Weighted cluster bounds for the t–Jz model on a chain with four-rings and three sites per cell at n = 8/9

Spin-½ electrons move on an infinite one-dimensional lattice with sites A, B and C in each cell, and the operators c are projected so that no site is doubly occupied. Each cell's bonds, with the far end's cell offset in brackets, are of four types:
  α: A–C
  β: B–C
  γ: A–A(1)
  δ: C–C(1)
Coordination numbers are 3 for A, 1 for B, and 4 for C.

  H = Σ_bonds [−t T_ij + Jz(Sᶻ_i Sᶻ_j − (1/4) n_i n_j)],

with T_ij = Σ_σ (c†_iσ c_jσ + h.c.), n_i = n_i↑ + n_i↓ and S_i the spin at i. Here t = 1 and Jz = 0.4. There are n = 8/9 electrons per site, or 8/3 per cell, with any magnetization, and e is the ground-state energy per site. How well do clusters of 2 to 10 sites bound e from below?

Bounds are rounded outwards (lower ones down, upper ones up), and levels are rounded down unless marked “about”; a tiny safety margin can shift even round values. Unless stated otherwise, gaps and percentages come from the printed numbers.

Single bonds. Sharing each site's terms equally among its bonds writes H − μ Σ n_i, with μ = 2.8, as a sum of two-site operators h.
  α, 1 per cell (1 = A, 2 = C): h = −T_12 + 0.4 Sᶻ_1 Sᶻ_2 − 0.1 n_1 n_2 − (14/15) n_1 − 0.7 n_2. With N = 0 to 2 electrons the lowest levels are 0, −1.8235 and −11/6.
  β, 1 per cell (1 = B, 2 = C): h = −T_12 + 0.4 Sᶻ_1 Sᶻ_2 − 0.1 n_1 n_2 − 2.8 n_1 − 0.7 n_2. The levels are 0, −3.2 and −3.7.
  γ, 1 per cell (1 = A, 2 = A): h = −T_12 + 0.4 Sᶻ_1 Sᶻ_2 − 0.1 n_1 n_2 − (14/15)(n_1 + n_2). The levels are 0, −29/15 and −31/15.
  δ, 1 per cell (1 = C, 2 = C): h = −T_12 + 0.4 Sᶻ_1 Sᶻ_2 − 0.1 n_1 n_2 − 0.7(n_1 + n_2). The levels are 0, −1.7 and −1.6.
A cell has ⟨Σ n_i⟩ = 8/3, so e ≥ [−1.8334 − 3.7 − 2.0667 − 1.7 + 2.8 × 8/3]/3 ≥ −0.6112.

Upper bounds come from trial states. Uncorrelated sites, filled at random, have energy −128/1215. A Fermi sea with one fixed spin direction on each site (a net spin of 0.44 per site) gives e ≤ −0.4125. Matrix-product states of bond dimension 16 and 40 give e ≤ −0.4529 and −0.4536. A gap is the distance from a lower bound to −0.4536, relative to the energy −128/1215 + 0.4536 ≈ 0.3483 gained over the uncorrelated sites.

Anderson's clusters. Averaging a ground state over the lattice's symmetries keeps its energy and gives equivalent terms equal means. So if a cluster operator h has the same total coefficient, for each type of term, as one cell of H − μ Σ n_i, then 3e − (8/3)μ = ⟨h⟩, which is at least the lowest level λ of h over all sectors of particle number and Sᶻ. Each bound has its own best μ, and a cluster's means refer to a mixture of the lowest states of h with the right density. Several clusters (I, II, …) may share h, and then their λ add. In equal sharing, each of them counts once for every symmetric copy that it has per cell. The table gives the lower bound on e when each total is shared equally, and when the shares are optimized. Sites are named by position, so B1 is site B of cell 1.
row | sites | shape | bonds | largest sector | equal weights | optimized | gap | seconds
(a) | A0 B0 C0; A0 C0 A1; A0 C0 C1 | path; path; path | 1α 1β; 1α 1γ; 1α 1δ | 6 | −0.5962 | −0.5433 | 26% | 0.2
(b) | A0 B0 C0; B0 C0 C1; A0 A1 A2 | path; path; path | 1α 1β; 1β 1δ; 2γ | 6 | −0.6203 | −0.5433 | 26% | 0.2
(c) | A0 C0 A1 C1; A0 B0 C0 A1 | 4-ring; path | 2α 1γ 1δ; 1α 1β 1γ | 12 | −0.5979 | −0.5241 | 20% | 0.3
(d) | A0 B0 C0 C1; A0 A1 C1 A2 | star; star | 1α 1β 1δ; 1α 2γ | 12 | −0.5712 | −0.5255 | 21% | 0.2
(e) | A0 B0 C0 A1 C1 | 4-ring, one dangling site | 2α 1β 1γ 1δ | 30 | −0.5183 | −0.5160 | 18% | 0.2
(f) | A0 B0 C0 A1 B1 C1 | 4-ring, two dangling sites | 2α 2β 1γ 1δ | 90 | −0.5149 | −0.5149 | 18% | 0.1
(g) | A0 C0 A1 B1 C1 C2 | 4-ring, two dangling sites | 2α 1β 1γ 2δ | 90 | −0.5300 | −0.5021 | 14% | 0.3
(h) | A0 C0 A1 B1 C1 A2 C2 | two 4-rings, one dangling site | 3α 1β 2γ 2δ | 210 | −0.5087 | −0.4855 | 9.2% | 0.5
(i) | A0 B0 C0 A1 B1 C1 A2 C2 | two 4-rings, two dangling sites | 3α 2β 2γ 2δ | 560 | −0.5013 | −0.4835 | 8.6% | 3
(j) | A0 C0 A1 B1 C1 A2 C2 A3 | two 4-rings, two dangling sites | 3α 1β 3γ 2δ | 560 | −0.5100 | −0.4805 | 7.7% | 4
(k) | A0 C0 A1 B1 C1 A2 C2 A3 C3 | three 4-rings, one dangling site | 4α 1β 3γ 3δ | 1680 | −0.5024 | −0.4728 | 5.5% | 8
(l) | A0 A1 C1 A2 B2 C2 A3 C3 A4 | two 4-rings, three dangling sites | 3α 1β 4γ 2δ | 1680 | −0.5110 | −0.4771 | 6.7% | 4
(m) | A0 C0 A1 B1 C1 A2 B2 C2 A3 C3 | three 4-rings, two dangling sites | 4α 2β 3γ 3δ | 4200 | −0.4905 | −0.4684 | 4.2% | 17
With equal weights (c), (g), (j), (k) and (l) each lose to some smaller cluster. Optimized, (h) with 7 sites beats every equal-weight row.

Number the sites as listed, from 1. Row (b) has bonds α 13, β 23 in I, β 12, δ 23 in II and γ 12 23 in III. Its optimized weights, at μ = 2.49, round to
  h on I = −T_13 − 0.34 T_23 + 0.4 Sᶻ_1 Sᶻ_3 + 0.14 Sᶻ_2 Sᶻ_3 − 0.1 n_1 n_3 − 0.07 n_2 n_3 − 0.89 n_1 − 0.82 n_2 − 0.74 n_3.
  h on II = −0.66 T_12 − T_23 + 0.26 Sᶻ_1 Sᶻ_2 + 0.4 Sᶻ_2 Sᶻ_3 − 0.03 n_1 n_2 − 0.1 n_2 n_3 − 1.67 n_1 − 0.95 n_2 − 0.8 n_3.
  h on III = −(T_12 + T_23)/2 + 0.4(Sᶻ_1 Sᶻ_2 + Sᶻ_2 Sᶻ_3)/2 − 0.1(n_1 n_2 + n_2 n_3)/2 − 0.8(n_1 + n_3)/2 − 0.8 n_2.
With 0, 1, 2, … electrons the lowest levels are about 0.00, −1.87, −2.754, −2.755 on I; 0.00, −2.30, −3.716, −3.715 on II; 0.00, −1.33, −1.800, −1.800 on III. The proved minima give e ≥ [−2.7551 − 3.7159 − 1.8001 + 2.49 × 8/3]/3 = −0.5437. A separate certificate, not shown, has less rounded coefficients, and its own minima over all particle numbers give −0.5433.

Row (e) has bonds α 13 45, β 23, γ 14, δ 35. Its optimized weights, at μ = 2.24, round to
  h = −0.71 T_13 − 0.29 T_45 − T_23 − T_14 − T_35 + 0.3 Sᶻ_1 Sᶻ_3 + 0.1 Sᶻ_4 Sᶻ_5 + 0.4 Sᶻ_2 Sᶻ_3 + 0.4 Sᶻ_1 Sᶻ_4 + 0.4 Sᶻ_3 Sᶻ_5 − 0.22 n_1 n_3 + 0.12 n_4 n_5 − 0.1 n_2 n_3 − 0.1 n_1 n_4 − 0.1 n_3 n_5 − 1.19 n_1 − 1.05 n_4 − 2.24 n_2 − 1.22 n_3 − 1.02 n_5.
The levels are about 0.00, −3.17, −5.49, −7.06, −7.522, −7.520. The proved minimum gives e ≥ [−7.5220 + 2.24 × 8/3]/3 ≥ −0.5163. A separate certificate with less rounded coefficients gives −0.5160.

Row (g) has bonds α 12 35, β 45, γ 13, δ 25 56. Its optimized weights, at μ = 2.12, round to
  h = −0.4 T_12 − 0.6 T_35 − T_45 − T_13 − 0.53 T_25 − 0.47 T_56 + 0.09 Sᶻ_1 Sᶻ_2 + 0.31 Sᶻ_3 Sᶻ_5 + 0.4 Sᶻ_4 Sᶻ_5 + 0.4 Sᶻ_1 Sᶻ_3 + 0.38 Sᶻ_2 Sᶻ_5 + 0.02 Sᶻ_5 Sᶻ_6 + 0.19 n_1 n_2 − 0.29 n_3 n_5 − 0.1 n_4 n_5 − 0.1 n_1 n_3 − 0.29 n_2 n_5 + 0.19 n_5 n_6 − 1.22 n_1 − 0.9 n_3 − 2.12 n_4 − 0.54 n_2 − 1.11 n_5 − 0.47 n_6.
The levels are about 0.00, −2.91, −5.13, −6.39, −6.96, −7.161, −7.160. The proved minimum gives e ≥ [−7.1611 + 2.12 × 8/3]/3 ≥ −0.5026. A separate certificate with less rounded coefficients gives −0.5021.

Row (l) has bonds α 23 46 78, β 56, γ 12 24 47 79, δ 36 68. In its certificate, at μ = 1.74, h is the sum over rows of the coefficient times the average of the operators.
operators | equal share | mean at equal shares (uncertified) | optimized coefficient, rounded
T_ij on α bonds, total −1:
  T_23, T_78 | 2/3 | 0.19 | −0.44
  T_46 | 1/3 | 0.45 | −0.56
T_ij on γ bonds, total −1:
  T_12, T_79 | 1/2 | 0.05 | −0.33
  T_24, T_47 | 1/2 | 0.19 | −0.67
Sᶻ_i Sᶻ_j on α bonds, total 0.4:
  Sᶻ_2 Sᶻ_3, Sᶻ_7 Sᶻ_8 | 2/3 | −0.19 | 0.16
  Sᶻ_4 Sᶻ_6 | 1/3 | 0.05 | 0.24
n_i n_j on α bonds, total −0.1:
  n_2 n_3, n_7 n_8 | 2/3 | 0.80 | 0.15
  n_4 n_6 | 1/3 | 0.49 | −0.25
Sᶻ_i Sᶻ_j on γ bonds, total 0.4:
  Sᶻ_1 Sᶻ_2, Sᶻ_7 Sᶻ_9 | 1/2 | −0.17 | 0.05
  Sᶻ_2 Sᶻ_4, Sᶻ_4 Sᶻ_7 | 1/2 | −0.15 | 0.35
n_i n_j on γ bonds, total −0.1:
  n_1 n_2, n_7 n_9 | 1/2 | 0.92 | −0.18
  n_2 n_4, n_4 n_7 | 1/2 | 0.77 | 0.08
n_i on A, total −1.74:
  n_1, n_9 | 2/5 | 0.99 | −0.03
  n_2, n_7 | 2/5 | 0.92 | −1.02
  n_4 | 1/5 | 0.85 | −0.69
n_i on C, total −1.74:
  n_3, n_8 | 2/3 | 0.87 | −0.78
  n_6 | 1/3 | 0.64 | −0.96
The terms that leave no choice add −T_56 − (T_36 + T_68)/2 + 0.4 Sᶻ_5 Sᶻ_6 − 0.1 n_5 n_6 + 0.4(Sᶻ_3 Sᶻ_6 + Sᶻ_6 Sᶻ_8)/2 − 0.1(n_3 n_6 + n_6 n_8)/2 − 1.74 n_5.
The levels are about 0.00, −2.58, −3.98, −4.92, −5.49, −5.85, −5.99, −6.067, −6.073, −6.02. The proved minimum gives e ≥ [−6.0728 + 1.74 × 8/3]/3 = −0.4776. A separate certificate with less rounded coefficients gives −0.4771. Equal weights let ⟨n_2 n_3⟩ exceed ⟨n_4 n_6⟩ by 0.31, and the optimum brings both to about 0.70.

Reweighting (l) gains 0.0339, or 59% of its gap at equal weights. By the unrounded bounds of separate runs, reweighting only n_i gives 79% of that gain, only n_i n_j gives 39%, only Sᶻ_i Sᶻ_j gives 29% and only T_ij gives 24%. Reweighting all but n_i gives 70%, all but n_i n_j gives over 99%, all but Sᶻ_i Sᶻ_j gives 89% and all but T_ij gives 95%.

The gap 0.0235 of (l) splits among the terms of H by the difference of their uncertified means:
term | coefficient per site | mean in the bound | in the best trial state | part of the gap
T_ij on α bonds | −1/3 | 0.2650 | 0.2705 | −0.0018
T_ij on β bonds | −1/3 | 0.1587 | 0.1365 | 0.0074
T_ij on γ bonds | −1/3 | 0.2127 | 0.2313 | −0.0062
T_ij on δ bonds | −1/3 | 0.3276 | 0.2531 | 0.0248
Sᶻ_i Sᶻ_j on α bonds | 2/15 | −0.0919 | −0.1124 | −0.0027
n_i n_j on α bonds | −1/30 | 0.7034 | 0.6981 | 0.0002
Sᶻ_i Sᶻ_j on β bonds | 2/15 | −0.1305 | −0.1631 | −0.0043
n_i n_j on β bonds | −1/30 | 0.7878 | 0.8074 | −0.0007
Sᶻ_i Sᶻ_j on γ bonds | 2/15 | −0.1154 | −0.0968 | 0.0025
n_i n_j on γ bonds | −1/30 | 0.7599 | 0.7240 | 0.0012
Sᶻ_i Sᶻ_j on δ bonds | 2/15 | −0.1056 | −0.0741 | 0.0042
n_i n_j on δ bonds | −1/30 | 0.6482 | 0.6803 | −0.0011

Result: −0.4684 ≤ e ≤ −0.4536, a gap of 4.2%. The lower bound comes from row (m), by a separate certificate that is not shown. The best mean-field energy found, −0.4125, is too high by 0.0411 to 0.0559.